Band minimum with Rashba spin–orbit coupling, in a hexagonal lattice with plane group p6

A spin-½ particle in the infinite plane has H = p² + 0.8 p₁σy − 0.8 p₂σx + V, where p₁ and p₂ are the components of −i∇ along ∇x and across it (on the side of ∇y), and

V = 0.3 C₁ − 0.1 C₂
C₁ = cos x + cos y + cos(x − y)
C₂ = cos(4x − y) + cos(3x − 4y) + cos(x + 3y)

The coordinates are the phases bᵢ·r of the cell's reciprocal basis, so ∇² = ∂x² + ∂x∂y + ∂y², with energies in units of ħ²b₁²/2m. Reciprocal vectors G = (h, j) have integer entries, and |G|² = h² + hj + j². Bound its least energy E₁ over all Bloch vectors.

Bounds are rounded outwards (lower ones down, upper ones up), and squared distances are rounded up. Percentages come from the printed numbers.

Term by term V ≥ −(0.3×3 + 0.1×3) = −1.2, and subdividing the cell proves V ≥ v = −0.652. First bound E₀, the least energy of p² + V, whose eigenfunction is positive and so fully symmetric.

function | t = p² | mean square
f₁ = 1 | 0 | 1
f₂ = cos x + cos y + cos(x − y) | 1 | 3/2
f₃ = cos(2x − y) + cos(x − 2y) + cos(x + y) | 3 | 3/2
f₄ = cos 2x + cos 2y + cos(2x − 2y) | 4 | 3/2
f₅ = cos(3x − y) + cos(2x − 3y) + cos(x + 2y) | 7 | 3/2
f₆ = cos 3x + cos 3y + cos(3x − 3y) | 9 | 3/2
f₇ = cos(4x − 2y) + cos(2x − 4y) + cos(2x + 2y) | 12 | 3/2
f₈ = cos(4x − y) + cos(3x − 4y) + cos(x + 3y) | 13 | 3/2
f₉ = cos 4x + cos 4y + cos(4x − 4y) | 16 | 3/2
f₁₀ = cos(5x − 2y) + cos(3x − 5y) + cos(2x + 3y) | 19 | 3/2
f₁₁ = cos(5x − y) + cos(4x − 5y) + cos(x + 4y) | 21 | 3/2

C₁f₁ = f₂
C₂f₁ = f₈
Vf₁ = 0.3 f₂ − 0.1 f₈
C₁f₂ = (3/2) f₁ + f₂ + f₃ + (1/2) f₄
C₂f₂ = (1/2) f₅ + (1/2) f₆ + (1/2) f₇ + (1/2) f₉ + (1/2) f₁₀ + (1/2) f₁₁
Vf₂ = 0.45 f₁ + 0.3 f₂ + 0.3 f₃ + 0.15 f₄ − 0.05 f₅ − 0.05 f₆ − 0.05 f₇ − 0.05 f₉ − 0.05 f₁₀ − 0.05 f₁₁

Orthogonal to f₁ and f₂, p² + V ≥ t + v ≥ 3 − 0.652 = 2.348. So E = −0.101 is a lower bound if the Schur complement of p² + V − E on f₁ and f₂ is nonnegative. Each other function lowers that by at most the product of its couplings over t + v − E, which leaves [[a, b], [b, c]], with
a = 0.101 − 0.015/12.449 ≥ 0.0997
c = 2.1015 − 0.135/2.449 − 0.03375/3.449 − 0.00375/6.449 − 0.00375/8.449 − 0.00375/11.449 − 0.00375/15.449 − 0.00375/18.449 − 0.00375/20.449 ≥ 2.0346
b = 0.45
As a > 0 and ac ≥ b², E₀ ≥ −0.101. From above, f₁ + u f₂ has energy (0.9 u + 1.95 u²)/(1 + 1.5 u²), and u = −0.21 gives E₀ ≤ −0.096. More functions give −0.1001 ≤ E₀ ≤ −0.1000.

Without V the least energy is min [p² − 0.8 |p|] = −0.16, so E₁ ≥ −0.812. Multiplying the minimizing spinor plane wave by that eigenfunction gives E₁ ≤ E₀ − 0.16 ≤ −0.260. Completing squares, H = (p₁ + 0.4σy)² + (p₂ − 0.4σx)² − 0.32 + V. A gauge field, even a matrix one, can't bring the kinetic energy below that of the spinor's modulus, so this diamagnetic inequality gives E₁ ≥ E₀ − 0.32 ≥ −0.421. Or give a share s of p² to the spin terms and the rest to V, and add the two parts' least energies. These rows include the best of s = 0.1, 0.2, …, 0.9:

s | spin part ≥ | lattice part ≥ | E₁ ≥
0.5 | −0.320 | −0.155 | −0.475
0.7 | −0.229 | −0.197 | −0.426
0.9 | −0.178 | −0.285 | −0.463

V's symmetries, with the spin turned to match, and time reversal leave 1/6 of the zone, a triangle with corners Γ = (0, 0), K′ = (2/3, −1/3) and K = (1/3, 1/3). Keep 146 spinor waves, and use H ≥ p² − 0.8 |p| − 0.652 on the rest, with |p| ≥ |G| − max |k|, in a Schur complement at energy 0.4, to get a lower matrix. Cut the domain into cells, and let μ be the lower matrix's least eigenvalue at k, which is at most the lowest band there. For any point c, μ − |k − c|² is concave in k, so its least value at the corners bounds the whole cell. With rounded entries, eight triangles give E₁ ≥ −0.324:

corners | μ there | c | squared distance to c | least difference
Γ, (1/3, −1/6), (1/6, 1/6) | −0.153, −0.278, −0.278 | (0.25, 0) | 0.063, 0.021, 0.021 | −0.299
(1/6, 1/6), (1/3, −1/6), (1/3, 1/12) | −0.278, −0.278, −0.291 | (0.3, 0) | 0.024, 0.024, 0.011 | −0.302
(1/6, 1/6), (1/3, 1/12), K | −0.278, −0.291, −0.316 | (0.3, 0.27) | 0.043, 0.030, 0.008 | −0.324
(1/3, −1/6), (1/2, −1/4), (1/2, 0) | −0.278, −0.307, −0.280 | (0.5, −0.18) | 0.026, 0.005, 0.033 | −0.313
(1/3, −1/6), (1/2, 0), (1/3, 1/12) | −0.278, −0.280, −0.291 | (0.37, −0.04) | 0.023, 0.024, 0.013 | −0.304
(1/3, 1/12), (5/12, 1/6), K | −0.291, −0.307, −0.316 | (0.33, 0.26) | 0.031, 0.009, 0.006 | −0.322
(1/3, 1/12), (1/2, 0), (5/12, 1/6) | −0.291, −0.280, −0.307 | (0.41, 0.16) | 0.018, 0.020, 0.001 | −0.309
(1/2, −1/4), K′, (1/2, 0) | −0.307, −0.316, −0.280 | (0.62, −0.24) | 0.016, 0.007, 0.044 | −0.324

Ritz's value at K gives E₁ ≤ −0.31580. The slack is the distance to the best upper bound, as a share of E₀ − E₁ ≈ 0.216. Now bisect the worst cell repeatedly, each half keeping its parent's bound if that is better. Here the corner values and distances aren't rounded.

method | E₁ ≥ | slack | time
diamagnetic | −0.421 | 49% | –
sharing, s = 0.7 | −0.426 | 51% | –
one triangle | −0.400 | 39% | 16 ms
eight triangles | −0.3226 | 3.1% | 0.2 s
30 triangles | −0.31599 | 0.088% | 0.7 s

So −0.31599 ≤ E₁ ≤ −0.31580. At Γ the band is at least −0.153, so the minimum isn't there. The spin terms gain between 1.34 and 1.35 times what they do without V. At other couplings:

spin–orbit terms times | E₀ − E₁ | without V | a near-best k
0.5 | [0.045, 0.046] | 0.040 | (0.13, 0.11)
1 | [0.215, 0.216] | 0.160 | (0.33, 0.33)
1.5 | [0.454, 0.455] | 0.360 | (0.33, 0.33)